Diamagnetism and the Landau bound combined

(a) A particle in the plane has H = Π² + V, where Π = p − A and ħ = 2m = 1. The field curl A is B = 3r/4 + 1, and V = r². Enclose its lowest energy E₀ over all angular momenta.
(b) As in (a), with B = 3r/4 + 2.
(c) As in (a), with B = 3r/4 + 6.

Bounds are rounded outwards (lower ones down, upper ones up). Gaps and percentages come from the rounded numbers as printed.

(a) As [Π₁, Π₂] = iB, Π² − B is a square. By the diamagnetic inequality also Π² ≥ div W − W² for any radial field W, with div W = W′ + W/r. Mixing them in shares θ and 1 − θ gives H ≥ U = V + θB + (1 − θ)(div W − W²).

θ = 1 has U = r² + 3r/4 + 1, and so E₀ ≥ 1.

θ = 0 with W = r has
  U = r² + (2 − r²) = 2
so E₀ ≥ 2.

θ = 1/2 with W = 7r/5 + 1/8 has
  U = r² + (1/2)(3r/4 + 1) + (1/2)(−49r²/25 − 7r/20 + 891/320 + 1/(8r)) = r²/50 + r/5 + 1211/640 + 1/(16r)
  r(U − 21/10) = r³/50 + r²/5 − 133r/640 + 1/16 = (r − 1/2)²(r/50 + 11/50) + 23r/3200 + 3/400 ≥ 0
so E₀ ≥ 21/10 = 2.1.

Upper bound. Take A azimuthal, of size r²/4 + r/2. Radial states see the potential r⁴/16 + r³/4 + 5r²/4. The state ψ = e^(−a²r²/2) has ⟨rⁿ⁺²⟩/⟨rⁿ⟩ = (n + 2)/(2a²) and ⟨r⟩ = √π/(2a), and kinetic energy a². So ⟨H⟩ = a² + 1/(8a⁴) + 3√π/(16a³) + 5/(4a²), which has a minimum near a = 1.17, and a = 7/6 gives E₀ ≤ 49/36 + 162/2401 + 81√π/686 + 45/49 < 2.5563.

So 2.1000 ≤ E₀ ≤ 2.5563, a gap of 25% of ⟨Π²⟩ (1.82). Numerically (uncertified) E₀ ≈ 2.55444. On the same scale the lower bounds 1.0000, 2.0000 and 2.1000 miss it by 85%, 30% and 25%, and the upper by 0.10%.

(b) θ = 1 has U = r² + 3r/4 + 2, and so E₀ ≥ 2.

θ = 0 with W = r has
  U = r² + (2 − r²) = 2
so E₀ ≥ 2.

θ = 3/4 with W = 2r + 1/4 has
  U = r² + (3/4)(3r/4 + 2) + (1/4)(−4r² − r + 63/16 + 1/(4r)) = 5r/16 + 159/64 + 1/(16r)
  r(U − 11/4) = 5r²/16 − 17r/64 + 1/16 = (5/16)(r − 17/40)² + 31/5120 ≥ 0
so E₀ ≥ 11/4 = 2.75.

Upper bound. Take A azimuthal, of size r²/4 + r. Radial states see the potential r⁴/16 + r³/2 + 2r². The state ψ = e^(−a²r²/2) has ⟨rⁿ⁺²⟩/⟨rⁿ⟩ = (n + 2)/(2a²) and ⟨r⟩ = √π/(2a), and kinetic energy a². So ⟨H⟩ = a² + 1/(8a⁴) + 3√π/(8a³) + 2/a², which has a minimum near a = 1.31, and a = 4/3 gives E₀ ≤ 16/9 + 81/2048 + 81√π/512 + 9/8 < 3.223.

So 2.750 ≤ E₀ ≤ 3.223, a gap of 18% of ⟨Π²⟩ (2.63). Numerically (uncertified) E₀ ≈ 3.2179. On the same scale the lower bounds 2.000, 2.000 and 2.750 miss it by 46%, 46% and 18%, and the upper by 0.19%.

(c) θ = 1 has U = r² + 3r/4 + 6, and so E₀ ≥ 6.

θ = 0 with W = r has
  U = r² + (2 − r²) = 2
so E₀ ≥ 2.

θ = 9/10 with W = 3r + 1/2 has
  U = r² + (9/10)(3r/4 + 6) + (1/10)(−9r² − 3r + 23/4 + 1/(2r)) = r²/10 + 3r/8 + 239/40 + 1/(20r)
  r(U − 25/4) = r³/10 + 3r²/8 − 11r/40 + 1/20 = (r − 1/3)²(r/10 + 53/120) + r/120 + 1/1080 ≥ 0
so E₀ ≥ 25/4 = 6.25.

Upper bound. Take A azimuthal, of size r²/4 + 3r. Radial states see the potential r⁴/16 + 3r³/2 + 10r². The state ψ = e^(−a²r²/2) has ⟨rⁿ⁺²⟩/⟨rⁿ⟩ = (n + 2)/(2a²) and ⟨r⟩ = √π/(2a), and kinetic energy a². So ⟨H⟩ = a² + 1/(8a⁴) + 9√π/(8a³) + 10/a², which has a minimum near a = 1.85, and a = 9/5 gives E₀ ≤ 81/25 + 625/52488 + 125√π/648 + 250/81 < 6.681.

So 6.250 ≤ E₀ ≤ 6.681, a gap of 6.8% of ⟨Π²⟩ (6.38). Numerically (uncertified) E₀ ≈ 6.6693. On the same scale the lower bounds 6.000, 2.000 and 6.250 miss it by 10%, 73% and 6.6%, and the upper by 0.18%.